Weighted cluster bounds for the ionic t–V model on the simple cubic lattice at n = 1/2

Spinless fermions move on an infinite three-dimensional lattice with sites A and B in each cell. Each cell's bonds, with the far end's cell offset in brackets, are A–B, B–A(1,0,0), B–A(0,1,0), B–A(0,0,1), B–A(0,1,1), A–B(1,−1,−1). Each site has six bonds.

  H = Σ_bonds [−t T_ij + V q_i q_j] + Σ_sites ε q_i,

with T_ij = c†_i c_j + h.c. and q_i = n_i − ½. Here t = 1 and V = 1; ε = −2 on A; ε = 2 on B. There are n = 1/2 fermions per site, or 1 per cell, and e is the ground-state energy per site. How well do clusters of 2 to 14 sites bound e from below?

Bounds are rounded outwards (lower ones down, upper ones up), and levels are rounded down unless marked “about”. Unless stated otherwise, gaps and percentages come from the printed numbers.

Single bonds. Sharing each site's terms equally among its bonds writes H as a sum of two-site operators h.
  6 per cell (1 = A, 2 = B): h = −T_12 + q_1 q_2 − (1/3) q_1 + (1/3) q_2. With N = 0 to 2 fermions the lowest levels are 0.25, −0.25 − (1/3)√10 ≥ −1.3041 and 0.25.
A bond holds N = 1 on average, and that level lies on the levels' lower convex hull, so e ≥ 3 × [−1.3041] = −3.9123.

Upper bounds come from trial states. Uncorrelated sites, filled at random so as to minimize just the on-site terms, have energy −1.75. A Hartree–Fock state with about equal densities on equivalent sites gives e ≤ −2.0441. Separate rods holding 13/18 of the bonds, in matrix-product states of bond dimension 50, give e ≤ −1.9639. A gap is the distance from a lower bound to −2.0441, relative to the energy −1.75 + 2.0441 = 0.2941 gained over the uncorrelated sites.

Anderson's clusters. Averaging a ground state over the lattice's symmetries keeps its energy and gives equivalent terms equal means. So if a cluster operator h has the same total coefficient, for each type of term, as one cell of H − μ Σ q_i, then 2e = ⟨h⟩, which is at least the lowest level λ of h over all sectors of particle number. Each bound has its own best μ, and a cluster's means refer to a mixture of the lowest states of h with the right density. The table gives the lower bound on e when each total is shared equally, and when the shares are optimized. Sites are named by position, so B100 is site B of cell (1,0,0).
row | sites | shape | bonds | largest sector | equal weights | optimized | gap | seconds
(a) | A000 B000 A001 | path | 2 | 3 | −2.8250 | −2.8250 | 266% | <0.1
(b) | A011 B011 B100 A111 | 4-ring | 4 | 6 | −2.6116 | −2.6116 | 193% | <0.1
(c) | A000 B000 A001 A100 | star | 3 | 6 | −2.4497 | −2.4497 | 138% | <0.1
(d) | A011 B011 A012 B100 A111 | 4-ring, one dangling site | 5 | 10 | −2.4900 | −2.4168 | 127% | <0.1
(e) | A000 B000 A001 A010 A011 | star | 4 | 10 | −2.2635 | −2.2635 | 75% | <0.1
(f) | A011 B011 A012 B100 B101 A111 | two 4-rings | 7 | 20 | −2.5055 | −2.4076 | 124% | <0.1
(g) | A000 B000 A001 A010 A011 A100 | star | 5 | 20 | −2.1538 | −2.1538 | 37% | <0.1
(h) | A011 B011 A012 B100 A101 B101 A111 | three 4-rings | 9 | 35 | −2.3602 | −2.3480 | 103% | <0.1
(i) | A011 A100 B100 A101 A110 A111 A200 | star | 6 | 35 | −2.0819 | −2.0819 | 13% | <0.1
(j) | B010 A011 B011 A021 B100 A110 B110 A111 | six 4-rings | 12 | 70 | −2.3398 | −2.3398 | 101% | <0.1
(k) | A011 B011 A100 B100 A101 A110 A111 A200 | 4-ring, four dangling sites | 8 | 70 | −2.2268 | −2.0802 | 12% | 0.2
(l) | A010 B010 A011 B011 A021 B100 A110 B110 A111 | six 4-rings, one dangling site | 13 | 126 | −2.3073 | −2.2465 | 69% | 0.2
(m) | A011 B011 A022 B100 B101 B110 A111 B111 B200 | two 4-rings, three dangling sites | 10 | 126 | −2.3000 | −2.0791 | 12% | 0.3
(n) | A011 B011 A012 B012 A022 B100 B101 A111 B111 A112 | seven 4-rings | 15 | 252 | −2.3338 | −2.2377 | 66% | 0.5
(o) | A011 B011 A012 A021 B100 B101 B110 A111 B111 B200 | three 4-rings, two dangling sites | 12 | 252 | −2.3403 | −2.0781 | 12% | 0.6
(p) | B011 A012 B012 A021 B021 A022 B101 B110 A111 B111 A112 A121 | eleven 4-rings | 20 | 924 | −2.2772 | −2.2140 | 58% | 0.7
(q) | A011 B011 A100 B100 A101 B101 A110 B110 A111 B111 A200 B200 | four 4-rings, two dangling sites | 15 | 924 | −2.3850 | −2.0750 | 11% | 2
(r) | A011 B011 A012 B012 A021 B021 A022 B100 B101 B110 A111 B111 A112 A121 | twelve 4-rings | 23 | 3432 | −2.2780 | −2.1426 | 33% | 36
(s) | A011 B011 A012 A021 A100 B100 A101 B101 A110 B110 A111 B111 A200 B200 | six 4-rings, two dangling sites | 19 | 3432 | −2.2948 | −2.0746 | 10% | 47
With equal weights (d), (f), (h), (j), (k), (l), (m), (n), (o), (p), (q), (r) and (s) each lose to some smaller cluster. Optimized, (k) with 8 sites beats every equal-weight row. At equal size, optimized (c) beats (b), (e) beats (d), (g) beats (f), (i) beats (h), (k) beats (j), (m) beats (l), (o) beats (n), (q) beats (p) and (s) beats (r) despite having fewer bonds.

Number the sites as listed, from 1. Row (d) has bonds 12 14 23 25 45. Its optimized weights, at μ = −4.12, round to
  h = −3.53(T_12 + T_25)/2 − 0.71(T_14 + T_45)/2 − 1.76 T_23 + 4.85(q_1 q_2 + q_2 q_5)/2 + 0.59(q_1 q_4 + q_4 q_5)/2 + 0.56 q_2 q_3 + 1.77(q_1 + q_5)/2 + 0.35 q_3 + 5.65 q_2 + 0.47 q_4.
With 0, 1, 2, … fermions the lowest levels are about −2.62, −4.837, −4.837, −4.833, −3.94, 5.62. The proved minimum gives e ≥ −4.8372/2 = −2.4186. A separate certificate, not shown, has less rounded coefficients, and its own minimum over all particle numbers gives −2.4168.

Row (f) has bonds 12 14 23 26 35 46 56. Its optimized weights, at μ = 0, round to
  h = −1.91(T_12 + T_23)/2 − 0.56(T_14 + T_35)/2 − 1.79 T_26 − 1.74(T_46 + T_56)/2 + 2.07(q_1 q_2 + q_2 q_3)/2 − 0.24(q_1 q_4 + q_3 q_5)/2 + 2.25 q_2 q_6 + 1.92(q_4 q_6 + q_5 q_6)/2 + 0.08(q_1 + q_3)/2 − 2.08 q_6 + 2.29 q_2 − 0.29(q_4 + q_5)/2.
The levels are about 1.50, −3.66, −4.41, −4.815, −4.54, −3.95, 1.50. The proved minimum gives e ≥ −4.8151/2 ≥ −2.4076.

Row (m) has bonds 12 14 23 27 38 47 57 67 78 79. In its certificate, at μ = 4.26, h is the sum over rows of the coefficient times the average of the operators.
operators | equal share | mean at equal shares (uncertified) | optimized coefficient, rounded
T_ij, total −6:
  T_12, T_23 | 1/5 | 0.36 | −0.03
  T_14, T_38 | 1/5 | 0.44 | −0.03
  T_27 | 1/10 | 0.19 | −0.87
  T_47, T_78 | 1/5 | 0.25 | −1.94
  T_57, T_67, T_79 | 3/10 | 0.32 | −3.13
q_i q_j, total 6:
  q_1 q_2, q_2 q_3 | 1/5 | −0.20 | 0.1
  q_1 q_4, q_3 q_8 | 1/5 | −0.22 | −0.12
  q_2 q_7 | 1/10 | −0.16 | 2.26
  q_4 q_7, q_7 q_8 | 1/5 | −0.17 | 2.43
  q_5 q_7, q_6 q_7, q_7 q_9 | 3/10 | −0.16 | 1.33
q_i on A, total −6.26:
  q_1, q_3 | 2/3 | 0.41 | −0.01
  q_7 | 1/3 | 0.36 | −6.25
q_i on B, total −2.26:
  q_2 | 1/6 | −0.41 | −0.82
  q_4, q_8 | 1/3 | −0.43 | −0.88
  q_5, q_6, q_9 | 1/2 | −0.36 | −0.56
The levels are about 5.76, −4.151, −4.158, −4.158, −4.157, −4.156, −4.150, −4.156, −4.154, −2.76. The proved minimum gives e ≥ −4.1585/2 ≥ −2.0793. A separate certificate with less rounded coefficients gives −2.0791. Equal weights let ⟨T_14⟩ exceed ⟨T_27⟩ by 0.25, and the optimum brings both to about 0.21.

Reweighting (m) gains 0.2209, or 86% of its gap at equal weights. By the unrounded bounds of separate runs, reweighting only q_i q_j gives 39% of that gain, only T_ij gives 13% and only q_i gives 7%. Reweighting all but q_i q_j gives 80%, all but T_ij gives 46% and all but q_i gives 53%.

The gap 0.0350 of (m) splits among the terms of H by the difference of their uncertified means:
term | coefficient per site | mean in the bound | in the best trial state | part of the gap
T_ij | −3 | 0.2140 | 0.1777 | 0.1089
q_i q_j | 3 | −0.1971 | −0.2066 | −0.0285
q_i on A | −1 | 0.4230 | 0.4457 | −0.0227
q_i on B | 1 | −0.4230 | −0.4457 | −0.0227

Result: −2.0746 ≤ e ≤ −2.0441, a gap of 10%. The lower bound comes from row (s), by a separate certificate that is not shown.